Which solvable potential comes closest to a potential that changes its power?

In the continuum in three dimensions, H = −∇² + V(r) (ħ = 1, mass ½), with V(r) = 0.5r√(1 + r). With n radial nodes, bound the levels (n = 0, ℓ = 0), (n = 0, ℓ = 1), (n = 1, ℓ = 0) and (n = 2, ℓ = 0) by pointwise comparison with solvable potentials. Errors, in brackets, are relative to the kinetic energy.

Bounds are rounded outwards (lower ones down, upper ones up). Errors and the gap come from the printed numbers.

Let U be V plus the centrifugal term. If U − W ≥ c everywhere, min–max puts each level above c plus W's level, and U − W ≤ c puts it below. Each c is proved in interval arithmetic, for rounded parameters. Only some of the forms tried are listed. On each side the last is the best, leaving aside any that barely improves on a simpler one. Errors are measured from the middle of the node count's interval.

For n = 0, ℓ = 0, U = 0.5r√(1 + r), and a validated node count gives 2.0853 < E < 2.0854, with a kinetic energy near 0.828.
- The Coulomb form, W = s(s − 1)/r² − b/r, has the level −b²/(2n + 2s)². With s = 1 and b = 1.57: W = −1.57/r and U − W ≥ 2.1929, tightest at r ≈ 1.3. Adding −(1.57/2)² ≈ −0.6162 gives E ≥ 1.576 (62%).
- The Pöschl–Teller form, W = α²s(s − 1)/sinh²(αr) − α²b(b + 1) sech²(αr), has the level −α²(b − s − 2n)² if b > s + 2n. With α = 0.29, s = 0.97 and b = 7.42: W = −0.00244731/sinh²(0.29r) − 5.25426524 sech²(0.29r) and U − W ≥ 5.5571, tightest at r ≈ 0.63 and 2.1. Adding −(0.29·6.45)² ≈ −3.4988 gives E ≥ 2.058 (3.3%).
- From below, the search found no gain from moving s away from 1 in the Coulomb form.
- The oscillator form, W = s(s − 1)/r² + b²r², has the level b(4n + 2s + 1). With s = 1 and b = 0.574: W = 0.329476r² and U − W ≤ 0.4466, tightest at r ≈ 1.6. Adding 0.574·3 ≈ 1.7220 gives E ≤ 2.169 (10%).
- From above, the search found no gain from moving s away from 1 in the oscillator form.
The gap is 13%. This is how far the two best curves lie from U:
r | 0.4 | 0.83 | 1.4 | 2.2 | 3
probability inside r | 2% | 15% | 47% | 85% | 98%
Pöschl–Teller, below | 0.045 | 0.007 | 0.017 | 0.002 | 0.115
oscillator, above | 0.263 | 0.112 | 0.008 | 0.074 | 0.412

For n = 0, ℓ = 1, U = 0.5r√(1 + r) + 2/r², and a validated node count gives 3.1837 < E < 3.1838, with a kinetic energy near 1.28.
- Coulomb, with s = 2 and b = 4.2: W = 2/r² − 4.2/r and U − W ≥ 3.827, tightest at r ≈ 1.9. Adding −(4.2/4)² ≈ −1.103 gives E ≥ 2.72 (36%).
- Pöschl–Teller, with α = 0.18, s = 1.93 and b = 17.1: W = 0.05815476/sinh²(0.18r) − 10.028124 sech²(0.18r) and U − W ≥ 10.6247, tightest at r ≈ 1.3. Adding −(0.18·15.17)² ≈ −7.4562 gives E ≥ 3.168 (1.2%).
- Oscillator, with s = 2 and b = 0.525: W = 2/r² + 0.275625r² and U − W ≤ 0.6339, tightest at r ≈ 2.2. Adding 0.525·5 ≈ 2.6250 gives E ≤ 3.259 (5.9%).
- The trigonometric Rosen–Morse form, W = s(s − 1)α²/sin²(αr) − bα cot(αr), has the level −b²/(2n + 2s)² + α²(n + s)² inside a wall at π/α. With α = 0.54, s = 2.61 and b = 4.16: W = 1.22533236/sin²(0.54r) − 2.2464 cot(0.54r) and U − W ≤ 1.8872, tightest at r ≈ 1.3 and 2.8. Adding 1.4094² − (4.16/5.22)² ≈ 1.3513 gives E ≤ 3.239 (4.3%).

For n = 1, ℓ = 0, U = 0.5r√(1 + r), and a validated node count gives 4.1041 < E < 4.1042, with a kinetic energy near 1.67.
- Pöschl–Teller, with α = 0.19, s = 0.96 and b = 16.1: W = −0.00138624/sinh²(0.19r) − 9.938691 sech²(0.19r) and U − W ≥ 10.2901, tightest at r ≈ 3.4. Adding −(0.19·13.14)² ≈ −6.2330 gives E ≥ 4.057 (2.8%).
- Trigonometric Rosen–Morse, with α = 0.59, s = 1.61 and b = 2.97: W = 0.34186901/sin²(0.59r) − 1.7523 cot(0.59r) and U − W ≤ 2.336, tightest at r ≈ 0.71 and 3.4. Adding 1.5399² − (2.97/5.22)² ≈ 2.048 gives E ≤ 4.39 (17%).
- Oscillator, with s = 1 and b = 0.494: W = 0.244036r² and U − W ≤ 0.818, tightest at r ≈ 2.7. Adding 0.494·7 ≈ 3.458 gives E ≤ 4.28 (11%).

For n = 2, ℓ = 0, U = 0.5r√(1 + r), and a validated node count gives 5.9354 < E < 5.9355, with a kinetic energy near 2.44.
- Pöschl–Teller, with α = 0.16, s = 0.97 and b = 22: W = −0.00074496/sinh²(0.16r) − 12.9536 sech²(0.16r) and U − W ≥ 13.291, tightest at r ≈ 0.54 and 4.2. Adding −(0.16·17.03)² ≈ −7.4245 gives E ≥ 5.866 (2.8%).
- Trigonometric Rosen–Morse, with α = 0.48, s = 1.85 and b = 4.5: W = 0.362304/sin²(0.48r) − 2.16 cot(0.48r) and U − W ≤ 3.323, tightest at r ≈ 0.74 and 4.4. Adding 1.848² − (4.5/7.7)² ≈ 3.074 gives E ≤ 6.40 (19%).
- Oscillator, with s = 1 and b = 0.46: W = 0.2116r² and U − W ≤ 1.121, tightest at r ≈ 3.5. Adding 0.46·11 ≈ 5.060 gives E ≤ 6.19 (10%).

By these comparisons, the step from (n = 0, ℓ = 1) up to (n = 1, ℓ = 0) is between 0.81 and 1.12, which proves their order.